Quantum free energy of scalar vibrations on the simple cubic lattice with second neighbours at T = 1/8

The infinite simple cubic lattice with second neighbours has a site at each integer (r₁,r₂,r₃). Sites that differ by (1,0,0), (0,1,0) or (0,0,1) share a bond of type 1, and those that differ by (1,−1,0), (1,1,0), (1,0,−1), (1,0,1), (0,1,−1) or (0,1,1) share a bond of type 2. Each site has one displacement u, with mass 1. Bonds have energy ½κ(u − u′)², with κ = 2 on type 1 and 1 on type 2. With ħ and Boltzmann's constant 1, bound W, the excess of the quantum over the classical free energy per mode.

Bounds are rounded outwards (lower ones down, upper ones up), and the gaps between them come from the printed numbers.

W is the mean of g = T ln(sinh y/y), y = 4√x, over the eigenvalues x = ω² of D, the matrix of force constants. As a sum of T ln(1 + x/ν²) over Matsubara frequencies ν, g(x) has derivatives of alternating sign. The largest absolute row sum of D is 48, so x ≤ 48.

Summing the squares in a row of Dᵏ gives the diagonal of D²ᵏ.
D²: 24² + 6×2² + 12×1² = 612; D⁴: 612² + 6×80² + 12×36² + 8×12² + 6×8² + 24×4² + 24×2² + 12×1² = 430524; D⁶: 16080² + 6×2616² + 12×1101² + 8×708² + 6×456² + 24×186² + 24×66² + 12×36² + 6×32² + 24×30² + 24×21² + 24×12² + 32×6² + 48×3² + 12×1² = 320425056.

For k = 0, 1, …, the moments mₖ = ⟨xᵏ⟩ begin 1, 24, 612, 16080, 430524, 11683584, 320425056, 8864270208. The means of (48 − x)xᵏ begin 24, 540, 13296, 341316, 8981568, 240386976.

A Gauss, Radau or Lobatto rule replaces the spectrum by a few weighted nodes with the same moments up to order K, fixing none, one or both ends of x's range as nodes. The others are the roots of a polynomial that is orthogonal under the weight which vanishes at those ends. The rule integrates a Hermite interpolant of g, whose remainder has one sign, so rules with a node at 0 give lower bounds and the others upper bounds.
K = 1: Lobatto gives (1/2) g(0) + (1/2) g(48), so W ≥ 1.481.
   Gauss gives g(24), so W ≤ 1.991.
K = 2: Radau gives (1/17) g(0) + (16/17) g(51/2), so W ≥ 1.941.
   Radau gives (16/17) g(45/2) + (1/17) g(48) ≈ 1.8044 + 0.1742, so W ≤ 1.979.
K = 3: Lobatto gives (191/4432) g(0) + 0.938131 g(1108/45) + (79/4208) g(48) ≈ 0 + 1.8959 + 0.0556, so W ≥ 1.951.
   Gauss, from the roots of 3x² − 116x + 948, gives 0.1930 g((58 − 2√130)/3) + 0.8070 g((58 + 2√130)/3) ≈ 0.251 + 1.718, so W ≤ 1.969.
K = 4: Radau, from the roots of 79x² − 3414x + 34127, gives 0.015794 g(0) + 0.26074 g(15.700) + 0.72347 g(27.515) ≈ 0 + 0.4039 + 1.5595, so W ≥ 1.9634.
   Radau, from the roots of 191x² − 7026x + 52271, gives 0.1559 g(10.35) + 0.840634 g(26.4313) + 0.003475 g(48) ≈ 0.1875 + 1.7704 + 0.0103, so W ≤ 1.9682.
K = 5: Lobatto, from the roots of 52271x² − 2166036x + 20293863, gives 0.01272 g(0) + 0.218845 g(14.3126) + 0.76733 g(27.126) + 0.0011089 g(48) ≈ 0 + 0.32068 + 1.64049 + 0.00328, so W ≥ 1.9644.
   Gauss, from the roots of 77x³ − 4212x² + 67461x − 279480, gives 0.0659872 g(6.40296) + 0.340525 g(20.1096) + 0.593488 g(28.1887) ≈ 0.0587 + 0.6111 + 1.2974, so W ≤ 1.9672.
K = 6: Radau, from the roots of 163030x³ − 9859683x² + 183530388x − 998550939, gives 0.006435 g(0) + 0.09896 g(9.628) + 0.400152 g(22.2225) + 0.49445 g(28.627) ≈ 0 + 0.11380 + 0.76160 + 1.09058, so W ≥ 1.9659.
   Radau, from the roots of 1032374x³ − 54195357x² + 820725900x − 3124011813, gives 0.055546 g(5.7514) + 0.29370 g(18.887) + 0.650501 g(27.8575) + 0.0002512 g(48) ≈ 0.04609 + 0.50792 + 1.41233 + 0.00074, so W ≤ 1.9671.

Gaps are relative to the last row's midpoint, W ≈ 1.97, and some odd K are skipped.
K | W ≥ | W ≤ | gap/W
6 | 1.9659 | 1.9671 | 0.061%
7 | 1.96617 | 1.96689 | 0.037%
8 | 1.96652 | 1.96686 | 0.017%
10 | 1.96666 | 1.96679 | 0.0066%
12 | 1.966714 | 1.966763 | 0.0025%
14 | 1.966732 | 1.966753 | 0.0011%
16 | 1.9667392 | 1.9667489 | 0.00049%
These rules and 16 exact moments took 0.1 s. The Wigner–Kirkwood series begins 8 − 544/5 + 548864/189 − 48984064/525 ≈ −90500, with growing terms. Over a range of T, K = 8 gives:
T | W ≥ | W ≤
1/2 | 1.294128 | 1.294133
1/4 | 1.684877 | 1.684968
1/8 | 1.96652 | 1.96686
1/16 | 2.15052 | 2.15112
1/32 | 2.26411 | 2.26491

The derivatives of √x and ln x alternate too, so the K = 16 rules put the zero-point energy per mode at 2.42173 ≤ ⟨ω⟩/2 ≤ 2.42184. For the classical free energy T⟨ln(ω/T)⟩ they give only the upper bound 0.4551, since the lower rule has a node at ω = 0.